Cutting a C₂₂H₁₆ hydrocarbon with four hexagons into fragments: lower bounds in the Hubbard model

The molecule is C₂₂H₁₆, with the SMILES C=Cc1ccc2cc3cccc(-c4ccccc4)c3cc2c1. Its 22 carbons, numbered in that order, have one π orbital each, and the 25 bonds are 1–2–…–18, 19–20–21–22, 3–22, 6–21, 8–19, 12–19 and 13–18. The Hamiltonian is H = −t Σ hᵢⱼ + U Σ nᵢ↑nᵢ↓, where hᵢⱼ = Σσ (c†ᵢσ cⱼσ + h.c.) hops along a bond. Here t = 1 and U = 8, so energies are in units of t.

We bound E₀, the lowest energy of this finite lattice model with 22 π electrons, using interacting pieces of at most six atoms.

Bounds are rounded outwards (lower ones down, upper ones up). Gaps and percentages come from the printed numbers.

From above, the best determinant found, which breaks spin symmetry with |n↑ − n↓| up to 0.97, gives −6.117 and a matrix-product state of bond dimension 300 gives E₀ ≤ −7.957, with a hopping energy of −15.2. For a lower bound, put xᵢ = nᵢ − 1 and qᵢ = xᵢ²/2. Since Σxᵢ = 0, the on-site terms equal 8Σqᵢ. If H is cut into pieces, E₀ is at least the sum of their lowest eigenvalues, each taken over all electron numbers N and spins S (Anderson's bound).

Start with the stars (an atom and its neighbours). A piece that lies inside a larger one is dropped. Each term is shared equally among those of the 21 pieces that contain it. Like pieces share a row.

piece | how many | N, S | energy ≥
−h₁₂ − (1/2)h₂₃ + 8q₁ + 4q₂ + 2q₃ | 1 | 3, 1/2 | −0.7116
−(1/2)(h₂₃ + h₃₄ + h₃,₂₂) + 4q₂ + 2q₃ + (8/3)(q₄ + q₂₂) | 1 | 4, 1 | −0.6822
−(1/2)(h₃₄ + h₄₅) + 2q₃ + (8/3)(q₄ + q₅) | 6 | 3, 1/2 | −0.5282
−(1/2)(h₃,₂₂ + h₂₁,₂₂) + 2(q₃ + q₂₁) + (8/3)q₂₂ | 3 | 3, 1/2 | −0.5567
−(1/2)(h₅₆ + h₆₇ + h₆,₂₁) + (8/3)(q₅ + q₇) + 2(q₆ + q₂₁) | 4 | 4, 1 | −0.7546
−(1/2)(h₈,₁₉ + h₁₂,₁₉ + h₁₉,₂₀) + 2(q₈ + q₁₂ + q₁₉) + (8/3)q₂₀ | 2 | 4, 1 | −0.7844
−(1/2)(h₉,₁₀ + h₁₀,₁₁) + (8/3)(q₉ + q₁₀ + q₁₁) | 4 | 3, 1/2 | −0.4988

So E₀ ≥ −0.7116 − 0.6822 − 6×0.5282 − 3×0.5567 − 4×0.7546 − 2×0.7844 − 4×0.4988 = −12.8155. The pieces' ground states disagree: ⟨h₁₁,₁₂⟩ is 0.78 in {11, 12, 13, 19} but 1.03 in {10, 11, 12} (the symmetry-averaged trial state has 0.67), and ⟨q₃⟩ is 0.020 in {1, 2, 3} but 0.094 in {2, 3, 4, 22} (the trial state has 0.048). Moving a little of a term to the piece where it contributes the higher energy raises the sum.

The next table tunes the shares, then adds a free-electron piece that spans the whole graph (its minimum is −Σ|one-electron levels|), and then lets overlapping pieces trade terms Sᵢ·Sⱼ, xᵢxⱼ and longer hops that cancel in the sum. A linking piece is a bond that those rings miss, with its neighbours if that makes at most six.

pieces | how many | atoms in each | equal | tuned | free piece | trades | gap/hopping energy | seconds
bonds | 25 | 2 | −22.87 | −22.61 | −20.45 | −20.45 | 82% | 6.9
stars | 21 | 3–4 | −12.82 | −10.06 | −10.06 | −9.94 | 13% | 10
connected triples | 35 | 3 | −14.23 | −11.83 | −11.83 | −11.79 | 25% | 17
hexagons with linking pieces | 6 | 5–6 | −10.44 | −9.62 | −9.62 | −9.50 | 10% | 31
connected sets of four | 56 | 4 | −13.63 | −9.68 | −9.68 | −9.32 | 9.0% | 130
bonds with all their neighbours | 24 | 4–6 | −12.17 | −9.17 | −9.17 | −8.92 | 6.3% | 82

For the bonds with all their neighbours, the three steps remove 71%, 0% and 6% of the equal shares' gap. The connected sets of four end above the hexagons with linking pieces, although the latter have up to six atoms.

Here is a whole certificate on the hexagons with linking pieces, with the shares from the column “tuned” rounded. A piece's slack is its mean in the trial state less its bound.

piece | copies | N, S | energy ≥ | slack
−(h₁₂ + h₂₃) − 0.5h₃₄ − 0.4h₃,₂₂ + 8(q₁ + q₂) + 7.3q₃ + q₄ − 0.1q₂₂ | 1 | 4, 0 or 6, 0 | −1.027 | 0.095
−0.5h₃₄ − 0.6(h₃,₂₂ + h₆,₂₁) − (h₄₅ + h₅₆ + h₂₁,₂₂) + 0.7q₃ + 7q₄ + 8q₅ + 4.3q₆ + 4.5q₂₁ + 8.1q₂₂ | 1 | 6, 0 | −1.890 | 0.408
−(h₆₇ + h₇₈ + h₁₉,₂₀ + h₂₀,₂₁) − 0.4h₆,₂₁ − 0.5h₈,₁₉ + 3.7(q₆ + q₈) + 8(q₇ + q₂₀) + 3.6q₁₉ + 3.5q₂₁ | 1 | 6, 0 | −2.177 | 0.566
−(h₈₉ + h₉,₁₀ + h₁₀,₁₁) − 0.5(h₈,₁₉ + h₁₁,₁₂) − 0.2h₁₂,₁₉ + 4.3q₈ + 8(q₉ + q₁₀) + 7.8q₁₁ − 0.4q₁₂ + 3q₁₉ | 1 | 5, 1/2 or 7, 1/2 | −1.622 | 0.313
−0.5(h₁₁,₁₂ + h₁₃,₁₄ + h₁₃,₁₈) − h₁₂,₁₃ − 0.8h₁₂,₁₉ + 0.2q₁₁ + 8.4q₁₂ + 8.5q₁₃ + 0.6(q₁₄ + q₁₈) + 1.4q₁₉ | 1 | 6, 0 | −1.156 | 0.288
−0.5(h₁₃,₁₄ + h₁₃,₁₈) − (h₁₄,₁₅ + h₁₅,₁₆ + h₁₆,₁₇ + h₁₇,₁₈) − 0.5q₁₃ + 7.4(q₁₄ + q₁₈) + 8(q₁₅ + q₁₆ + q₁₇) | 1 | 6, 0 | −1.798 | 0.042

So E₀ ≥ −1.027 − 1.890 − 2.177 − 1.622 − 1.156 − 1.798 = −9.670. The slacks add up to 1.712, which is this certificate's gap up to rounding, and 33% of that lies in the piece on {6, 7, 8, 19, 20, 21}. The best entry in the table of all the cuts gives −8.92 ≤ E₀ ≤ −7.957.